A four-state model of the dipole moment μ_z of fluorosilane, bounded by hand

Fluorosilane, H₃SiF, has Si–F in that order along the threefold axis z, and one H in the yz plane. It has Si–H = 1.49 Å, Si–F = 1.63 Å and ∠HSiF = 109°. Take the Coulomb Hamiltonian Ĥ of 14 electrons (12 more are frozen) in 9 orbitals: 5a₁² 6a₁² 2e⁴ 7a₁² 3e⁴ of Hartree–Fock (RHF) in cc-pVDZ, and the lowest 2 of the 4 virtual combinations closest to the STO-3G space. A is the dipole moment μ_z, Σqz over all charges q, about the centre of nuclear charge (in D).

Keep only the RHF determinant Φ and the normalized parts 3e² → 9a₁² of ĤΦ, 7a₁ → 8a₁ of AΦ and 7a₁² → 8a₁² of ĤΦ. In that order, rounding defines a finite model. With rows separated by semicolons, the energy above Φ's, in 0.01 Eh, is
H = [0, 6, 0, 6; 6, 137, 0, 0; 0, 0, 73, 2; 6, 0, 2, 144],
and A = −1.695 + 0.1B, with
B = [0, 0, 35, 0; 0, 24, 0, 0; 35, 0, 1, 35; 0, 0, 35, 2].
Enclose ⟨B⟩ in the lowest eigenvector ψ of H, whose eigenvalue is E₀. Bounds are rounded outwards.

The bounds on s² and 2sΔ, and the second proof's energy U, are rounded up before they are used. Widths and the percentage come from the printed numbers.

Without its first row and column, H has Gershgorin discs that start at 137, 73 − 2 = 71 and 144 − 2 = 142. By interlacing, its second eigenvalue is at least β = 71. The discs of B give −69 ≤ B ≤ 71. A trial vector with mean energy U and variance σ² is within an angle of ψ whose sine s obeys s² ≤ σ²/(σ² + (β − U)²). If B has mean b and variance Δ² in it, splitting ψ along and across it gives b − 2sΔ − s²(b + 69) ≤ ⟨B⟩ ≤ b + 2sΔ + s²(71 − b).

Φ itself has U = b = 0, σ² = 6² + 6² = 72 and Δ² = 35² = 1225. So s² ≤ 72/(72 + 71²) ≈ 0.0141, 2sΔ ≤ 8.32, and ⟨B⟩ lies in [−10, 10].

First-order perturbation theory gives (1, −6/137, 0/73, −6/144), and 20 times that rounds to v = (20, −1, 0, −1). Then v·v = 402, Hv = (−12, −17, −2, −24) and Bv = (0, −24, 665, −2), so U = −199/402 ≈ −0.49502, σ² = 1013/402 − U² ≈ 2.2749, b = 26/402 ≈ 0.065 and Δ² = 442805/402 − b² ≈ 1102. So s² ≤ 2.2749/(2.2749 + 71.495²) ≈ 0.000445, 2sΔ ≤ 1.41, and ⟨B⟩ lies in [−1.4, 1.6].

Correcting each entry but the first by its residual over H_ii − U gives (20, −1 + 17.5/137.5, 2/73.5, −1 + 24.5/144.5), and 5 times that rounds to v = (100, −4, 0, −4). Then v·v = 10032, Hv = (−48, 52, −8, 24) and Bv = (0, −96, 3360, −8), so U = −5104/10032 ≈ −0.508772, σ² = 5648/10032 − U² ≈ 0.30415, b = 416/10032 ≈ 0.041 and Δ² = 11298880/10032 − b² ≈ 1126. So s² ≤ 0.30415/(0.30415 + 71.509²) ≈ 5.95×10⁻⁵, 2sΔ ≤ 0.518, and ⟨B⟩ lies in [−0.5, 0.6].

A second proof needs no gap. If H + λB − L is positive, its mean in ψ gives λ⟨B⟩ ≥ L − E₀ ≥ L − U, with U = −0.5087 from the last v. Each L is just under the lowest eigenvalue of H + λB, found numerically, at the best of 12 round λ of each sign. For λ = 0.01 and L = −0.5114 that matrix is [0.5114, 6, 0.35, 6; 6, 137.7514, 0, 0; 0.35, 0, 73.5214, 2.35; 6, 0, 2.35, 144.5314]. Eliminating from the last row up, exactly but shown rounded, leaves [0.26232, 6, 0.25244; 6, 137.7514, 0; 0.25244, 0, 73.48319], then [0.26145, 6; 6, 137.7514], and finally 0.26145 − 6²/137.7514 ≈ 0.0001. All pivots are positive, so ⟨B⟩ ≥ (−0.5114 + 0.5087)/0.01 = −0.27.

For λ = −0.01 and L = −0.5139 that matrix is [0.5139, 6, −0.35, 6; 6, 137.2739, 0, 0; −0.35, 0, 73.5039, 1.65; 6, 0, 1.65, 144.4939]. Eliminating from the last row up, exactly but shown rounded, leaves [0.26475, 6, −0.41852; 6, 137.2739, 0; −0.41852, 0, 73.48506], then [0.26237, 6; 6, 137.2739], and finally 0.26237 − 6²/137.2739 ≈ 0.0001. All pivots are positive, so ⟨B⟩ ≤ (−0.5139 + 0.5087)/(−0.01) = 0.52.

The second proof's interval is 1.4 times narrower than the first proof's best. Together they put ⟨B⟩ in [−0.27, 0.52], and this model's ⟨A⟩ in [−1.722, −1.643] D. Diagonalization (uncertified) gives E₀ = −0.5110, a second eigenvalue of 72.9 against β = 71, and ⟨B⟩ = 0.125, of whose size the width is 632%. With all ¹A′ states of these orbitals, ⟨A⟩ would be −1.57; the bounds cover neither the truncation nor the rounding.